The ground-state spin of Fe₈ as a sulfide-bridged trigonal prism with both ends capped

Sites 1, 8 are Fe²⁺ (s = 2); sites 2…7 are Fe³⁺ (s = 5/2). H = Σ J Sᵢ·Sⱼ over 15 bonds (model values, cm⁻¹):
J = 300 on 2–3, 2–4, 3–4, 5–6, 5–7, 6–7
J = 250 on 1–2, 1–3, 1–4, 5–8, 6–8, 7–8
J = 200 on 2–5, 3–6, 4–7
Without diagonalizing, which total spin from 0 to 19 has the least energy E(S)? M is the total Sᶻ.

Bounds are rounded outwards (lower ones down, upper ones up). Differences and the percentage come from the printed bounds.

Lieb–Mattis fails on the loop 1–2–3–1, with its 3 antiferromagnetic bonds. A best collinear state turns 3, 4, 5, 8 down and frustrates 1–2, 3–4, 5–8, 6–7, for an energy −22500 + 2×6250 = −10000 and |M| = 0.

S(A) sums the spins on the sites A, and a ⊗ b → c gives the sizes of two spins and of their sum. In a coupled state Sᵢ acts as gᵢS(A) (projection theorem), with g = 1 at first. Joining A to B adds the energy K times the product S(A)·S(B), where K = Σ J gᵢgⱼ over the bonds between them:
  Align S(1,6) to 9/2: g = 4/9 for s = 2 and 5/9 for s = 5/2.
  Align S(2,7) to 5: g = 1/2.
  Align S(3,8) to 9/2: g = 4/9 for s = 2 and 5/9 for s = 5/2.
  Align S(4,5) to 5: g = 1/2.
  S(2,7) with S(4,5), 5 ⊗ 5 → 0: product (0 − 30 − 30)/2 = −30, K = 2×300×(1/2)×(1/2) + 2×200×(1/2)×(1/2) = 250, energy −7500.
  S(1,6) with S(3,8), 9/2 ⊗ 9/2 → 0: product (0 − 24.75 − 24.75)/2 = −24.75, K = 2×250×(4/9)×(5/9) + 200×(5/9)×(5/9) = 5000/27, energy −13750/3.
So min E ≤ −7500 − 13750/3 = −36250/3, with S = 0. A matrix-product state certifies E(0) ≤ −12601. Any sector with a lower bound above that is out.

Split H − 825M into solvable pieces, whose minima add up to a lower bound. M′ is a piece's own M:
  200 S₂·S₅ − 200M′ is least at 5/2 ⊗ 5/2 → 0: 200×(−8.75) − 200×0 = −1750; likewise S₃·S₆ and S₄·S₇
  25 S(2,3,4)² is least at spin 1/2: 25×0.75 = 18.75; likewise S(5,6,7)²
  125 S(1,2,3,4)² − 625M′ is least at spin 3/2: 125×3.75 − 625×(3/2) = −468.75; likewise S(5,6,7,8)²
Bonds in several pieces get their full J: 250 + 50 = 300 on 2–3 (and bonds equivalent by symmetry). The pieces' fields total 625 on 1, 8; 625 + 200 = 825 on 2…7. The field missing on single spins costs at most 2×200×2 = 800. Subtract the squares' s(s+1) terms, 9375. The sum is −3×1750 + 2×18.75 − 2×468.75 − 800 − 9375 = −16325, so at M = S, E(S) ≥ −16325 + 825S. That reaches −12601 at S ≈ 4.51, and excludes S ≥ 5.

A moment bound minimizes ⟨H⟩ requiring only ⟨O†O⟩ ≥ 0 for spin polynomials O of a given degree (at degree 3, scalars and vectors on connected sites), and that S² acts as S(S+1) in the moments used. Optimality adds two facts about a sector's lowest state: ⟨[H, Sᵢ·Sⱼ×Sₖ]⟩ = 0, and ⟨[O, [H, O]]⟩ ≥ 0 for O = Σ c Sᵢ·Sⱼ. Certified bounds on E(S) (costs are for S = 0), with a dash where one wasn't run:
S | multiplets | degree 1 (6 moments, <0.1 s) ≥ | degree 2 (59, <0.1 s) ≥ | + optimality (59, <0.1 s) ≥ | + degree 3 (305, 0.6 s) ≥ | trial ≤
0 | 2085 | −14376 | −12817 | −12775 | −12629 | −12601
1 | 6005 | −14277 | −12722 | −12679 | −12535 | −12489
2 | 9225 | −14081 | −12529 | – | – | –
3 | 11,425 | −13787 | −12222 | – | – | –
4 | 12,460 | −13367 | −11751 | – | – | –
The spins not listed are already excluded.

Degree 1 removes none; degree 2 removes S = 2, 3 and 4; optimality removes none; degree 3 removes S = 1. E(0) is enclosed to 28 cm⁻¹ (0.22% of 12601). So the ground state has S = 0, as the collinear state suggests. The lowest level of another spin lies between −12535 + 12601 = 66 and −12489 + 12629 = 140 cm⁻¹ higher.

Uncertified, symmetrized ⟨Sᵢ·Sⱼ⟩ at S = 0 in the last relaxation (trial state in brackets), for one bond of each symmetry class: −1.77 (−1.76) on 1–2, −3.10 (−3.10) on 2–3, −7.30 (−7.31) on 2–5.